A wire network of seven cells at flux 1/5 per square

· · 1 · ·
· 2 1 3 4
5 6 7 · ·

Equal digits mark the unit squares of one cell, and thin wires follow the cells' outlines. With f = 1/5 flux quanta per square, bound the lowest eigenvalue λ of (−i d/ds − a)², where a is the vector potential along a wire and junctions are Kirchhoff. In a superconductor, λ sets the Little–Parks shift of Tc.

Bounds are rounded outwards (lower ones down, upper ones up). Percentages come from the printed bounds.

From the picture's lower left corner, the junctions are at A(2, 2), B(3, 2), C(4, 2), D(1, 1), E(2, 1), F(3, 1), G(4, 1), H(1, 0), I(2, 0). A ring of length P whose flux is δ from an integer costs at least (2πδ/P)². Share out each wire's kinetic energy among rings:

cells enclosed | wires | P | flux | level | share | share×level ≥
4 | CG CG′ | 4 | 1/5 | π²/100 | 2/3 | 0.0657
5 | DH DH′ | 4 | 1/5 | π²/100 | 1/3 | 0.0328
1, 2 | AB AD BF DE EF | 8 | 3/5 | π²/100 | 1/3 | 0.0328
1, 3 | AB AE BC CG EF FG | 8 | 3/5 | π²/100 | 1/3 | 0.0328
1, 7 | AB AE BF EI FI | 8 | 3/5 | π²/100 | 1/3 | 0.0328
2, 6 | AD AE DH EI HI | 6 | 2/5 | 4π²/225 | 1/3 | 0.0584
3, 4 | BC BF CG′ FG | 6 | 2/5 | 4π²/225 | 1/3 | 0.0584
5, 6 | DE DH′ EI HI | 6 | 2/5 | 4π²/225 | 1/3 | 0.0584
6, 7 | DE DH EF FI HI | 6 | 2/5 | 4π²/225 | 1/3 | 0.0584

No wire's shares may exceed 1 in all, and each wire collects share×level from every ring through it. The phase θ is for later.

wire | cells beside it | ℓ | θ = 2πf∫x dy | share used | cost per probability
AB | 1 | 3 | −2π/5 | 1 | 0.0328 + 0.0328 + 0.0328 = 0.0984
AD | 2 | 2 | −2π/5 | 2/3 | 0.0328 + 0.0584 = 0.0912
AE | 1, 2 | 1 | −4π/5 | 1 | 0.0328 + 0.0328 + 0.0584 = 0.1240
BC | 3 | 1 | 0 | 2/3 | 0.0328 + 0.0584 = 0.0912
BF | 1, 3 | 1 | −6π/5 | 1 | 0.0328 + 0.0328 + 0.0584 = 0.1240
CG | 3, 4 | 1 | −8π/5 | 1 | 0.0657 + 0.0328 = 0.0985
CG′ | 4 | 3 | −2π | 1 | 0.0657 + 0.0584 = 0.1241
DE | 2, 6 | 1 | 0 | 1 | 0.0328 + 0.0584 + 0.0584 = 0.1496
DH | 5, 6 | 1 | −2π/5 | 1 | 0.0328 + 0.0584 + 0.0584 = 0.1496
DH′ | 5 | 3 | 0 | 2/3 | 0.0328 + 0.0584 = 0.0912
EF | 1, 7 | 1 | 0 | 1 | 0.0328 + 0.0328 + 0.0584 = 0.1240
EI | 6, 7 | 1 | −4π/5 | 1 | 0.0328 + 0.0584 + 0.0584 = 0.1496
FG | 3 | 1 | 0 | 2/3 | 0.0328 + 0.0584 = 0.0912
FI | 7 | 2 | −6π/5 | 2/3 | 0.0328 + 0.0584 = 0.0912
HI | 6 | 1 | 0 | 1 | 0.0584 + 0.0584 + 0.0584 = 0.1752

The cheapest wire bounds the whole, so λ ≥ 0.0912, set by AD, BC, DH′, FG and FI. From above, London's trial state has constant modulus. If its phase winds (1, 0, 0, 0, 0, 0, 0) times around the cells, its loop currents 2πj obey Kirchhoff's equations, with lengths as resistances and winding − flux as the source:

6j₁ − j₂ − j₃ − j₇ = 1 − 2/5
−j₁ + 4j₂ − j₆ = −1/5
−j₁ + 4j₃ − j₄ = −1/5
−j₃ + 4j₄ = −1/5
4j₅ − j₆ = −1/5
−j₂ − j₅ + 4j₆ − j₇ = −1/5
−j₁ − j₆ + 4j₇ = −1/5

Thus j ≈ (0.0736, −0.0557, −0.0470, −0.0618, −0.0741, −0.0964, −0.0557), and Σj×(right side) ≈ 0.1223. Times 4π², over the total length 23, this gives λ ≤ 0.2100. The windings (0, 0, 0, 0, 0, 0, 0) give the next-lowest value, 0.2902.

Solving on each wire gives an exact count. The levels below k² number Σ⌊kℓ/π⌋ plus the negative pivots of the Hermitian matrix with diagonal Σ cot kℓ and off-diagonals −Σexp(iθ)/sin kℓ.

Here every kℓ is below π, so only the pivots count.

k | pivots, A to I | count
0.4402 | 3.20, 4.17, 3.18, 4.74, 4.86, 4.71, 0.633, 2.09, 0.00014 | 0
0.4403 | 3.20, 4.17, 3.18, 4.74, 4.86, 4.71, 0.632, 2.09, −0.0065 | 1

The count gives 0.193776 ≤ λ ≤ 0.193865. The rings reach 47% of that upper bound, and London's exceeds it by 8.3%.

The three methods at this and other fields:

flux f | rings' bound, best shares | λ | London's bound | windings
1/12 | 0.0294 | 0.0494 to 0.0495 | 0.0504 | (0, 0, 0, 0, 0, 0, 0)
1/6 | 0.0973 | 0.164 to 0.165 | 0.191 | (1, 0, 0, 0, 0, 0, 0)
1/5 | 0.0947 | 0.193776 to 0.193865 | 0.210 | (1, 0, 0, 0, 0, 0, 0)
1/4 | 0.138 | 0.240 to 0.241 | 0.270 | (1, 0, 0, 0, 0, 0, 0)
1/3 | 0.0937 | 0.280 to 0.281 | 0.367 | (1, 0, 0, 0, 0, 1, 0)
5/12 | 0.0651 | 0.297 to 0.298 | 0.444 | (1, 0, 0, 1, 0, 1, 0)
1/2 | 0.154 | 0.309 to 0.310 | 0.508 | (1, 0, 1, 0, 0, 1, 0)